A ground-state bootstrap for a spin-½ chain with XXZ, ZXX and ZZZ terms

Each site n ∈ ℤ has a spin ½, with Pauli matrices Xₙ, Yₙ, Zₙ, and

H = Σₙ [XₙXₙ₊₁Zₙ₊₂ + ZₙXₙ₊₁Xₙ₊₂ − ZₙZₙ₊₁Zₙ₊₂].

Without a trial state, bound ⟨XₙXₙ₊₁Zₙ₊₂⟩ and the energy per site, e, in every translation-invariant ground state.

Bounds are rounded outwards (lower ones down, upper ones up). Widths and percentages come from the printed bounds.

A ground state is stationary and no local operator A can lower its energy, so ⟨[H, A]⟩ = 0 and ⟨A†[H, A]⟩ ≥ 0. Here

[H, Xₙ] = 2i(Xₙ₋₂Xₙ₋₁Yₙ − Zₙ₋₂Zₙ₋₁Yₙ − Zₙ₋₁YₙZₙ₊₁ + YₙXₙ₊₁Xₙ₊₂ − YₙZₙ₊₁Zₙ₊₂),
[H, Yₙ] = 2i(−Xₙ₋₂Xₙ₋₁Xₙ + Zₙ₋₂Xₙ₋₁Zₙ + Zₙ₋₂Zₙ₋₁Xₙ + Xₙ₋₁ZₙZₙ₊₁ + Zₙ₋₁XₙZₙ₊₁ + Zₙ₋₁ZₙXₙ₊₁ − XₙXₙ₊₁Xₙ₊₂ + XₙZₙ₊₁Zₙ₊₂ + ZₙXₙ₊₁Zₙ₊₂),
[H, Zₙ] = 2i(−Zₙ₋₂Xₙ₋₁Yₙ − Xₙ₋₁YₙZₙ₊₁ − Zₙ₋₁YₙXₙ₊₁ − YₙXₙ₊₁Zₙ₊₂).

A semidefinite program over locally translation-invariant density matrices on three spins gives only ⟨XₙXₙ₊₁Zₙ₊₂⟩ ≤ 1. Each line adds one equation, or the real part of one inequality, rescaled and with its strings translated to the origin. It was picked for its gain and brevity, from up to 12 violated ones tried at that step. Its value at the previous optimum and the program's new bound follow.
- A = Z₁ + 3iX₁Y₂: ⟨19X₁X₂Z₃ − 3X₁Z₂X₃ + 10Z₁X₂X₃ − 3Z₁Z₂Z₃⟩ ≤ 0 (was 19.00), and now ⟨XₙXₙ₊₁Zₙ₊₂⟩ ≤ 0.527.
- A = 3X₁Z₂ − Z₁X₂: ⟨11X₁X₂Z₃ + 3Z₁X₂X₃ − 9Z₁Z₂Z₃⟩ ≤ 0 (was 2.79), and now ⟨XₙXₙ₊₁Zₙ₊₂⟩ ≤ 0.498.
- A = Z₁ + iX₁Y₂: ⟨3X₁X₂Z₃ − X₁Z₂X₃ + 2Z₁X₂X₃ + Z₁Z₂Z₃⟩ ≤ 0 (was 0.13), and now ⟨XₙXₙ₊₁Zₙ₊₂⟩ ≤ 0.487.
- A = X₂ − 2iY₁Z₂: ⟨9X₁X₂Z₃ − 4X₁Z₂X₃ + Z₁X₂X₃ − 15Z₁Z₂Z₃⟩ ≤ 0 (was 0.22), and now ⟨XₙXₙ₊₁Zₙ₊₂⟩ ≤ 0.484.

Starting afresh from e ≤ 3.001:
- A = 2Z₂ − iY₁X₂: ⟨5X₁X₂Z₃ + 2X₁Z₂X₃ + 6Z₁X₂X₃ − 5Z₁Z₂Z₃⟩ ≤ 0 (was 18.00), and now e ≤ 0.429.
- A = X₂ − 3iY₁Z₂: ⟨11X₁X₂Z₃ − 3X₁Z₂X₃ + 2Z₁X₂X₃ − 15Z₁Z₂Z₃⟩ ≤ 0 (was 11.86), and now e ≤ 0.311.
- A = Y₁ − Y₂: ⟨2X₁X₂Z₃ − 2X₁Z₂X₃ + 2Z₁X₂X₃ − Z₁Z₂Z₃⟩ ≤ 0 (was 3.21), and now e ≤ 0.022.
No short condition was found that clearly improves ⟨XₙXₙ₊₁Zₙ₊₂⟩ ≥ −1.

The state may be averaged over complex conjugation and over the Pauli strings that commute with H, which settles many equations. With the remaining ones that fit the window (for single strings A within it), and the inequalities of all A on k adjacent spins, the bounds are as follows. Widths are those of e, relative to the estimate |e| ≈ 1.64002 from the trial state below.

spins | k | equations | ⟨XₙXₙ₊₁Zₙ₊₂⟩ | e | width / |e| | time
3 | 2 | 0 | −1 to 0.478 | −3.001 to 0.001 | 183% | 0.08 s
4 | 2 | 0 | −0.708 to 0.361 | −1.869 to 0.001 | 114% | 0.06 s
5 | 3 | 0 | −0.578 to −0.008 | −1.869 to −0.601 | 77% | 0.1 s
6 | 4 | 12 | −0.555 to −0.192 | −1.869 to −0.914 | 58% | 2 s
7 | 4 | 44 | −0.510 to −0.223 | −1.732 to −0.971 | 46% | 12 s

A matrix-product state of bond dimension 32 has ⟨XₙXₙ₊₁Zₙ₊₂⟩ = −0.4600 and proves e ≤ −1.64002. On seven spins:

conditions | ⟨XₙXₙ₊₁Zₙ₊₂⟩
equations only | −0.532 to 0.532
equations, k = 1 | −0.532 to 0.481
equations, k = 2 | −0.532 to 0.290
equations, k = 3 | −0.529 to −0.071
equations, k = 4 | −0.510 to −0.223
e ≤ −1.64002 only | −0.532 to −0.388
equations, k = 4, e ≤ −1.64002 | −0.507 to −0.436

The interval from commutators, of width 0.287, is 2.0 times wider than the one from the trial energy, of width 0.144. On seven spins positivity alone gives e ≥ −1.732, and commutators add nothing to these digits. Without a trial state, the best bounds are −0.510 ≤ ⟨XₙXₙ₊₁Zₙ₊₂⟩ ≤ −0.223 and −1.732 ≤ e ≤ −0.971. They come from the first table's row for seven spins. The programs' certificates are not printed.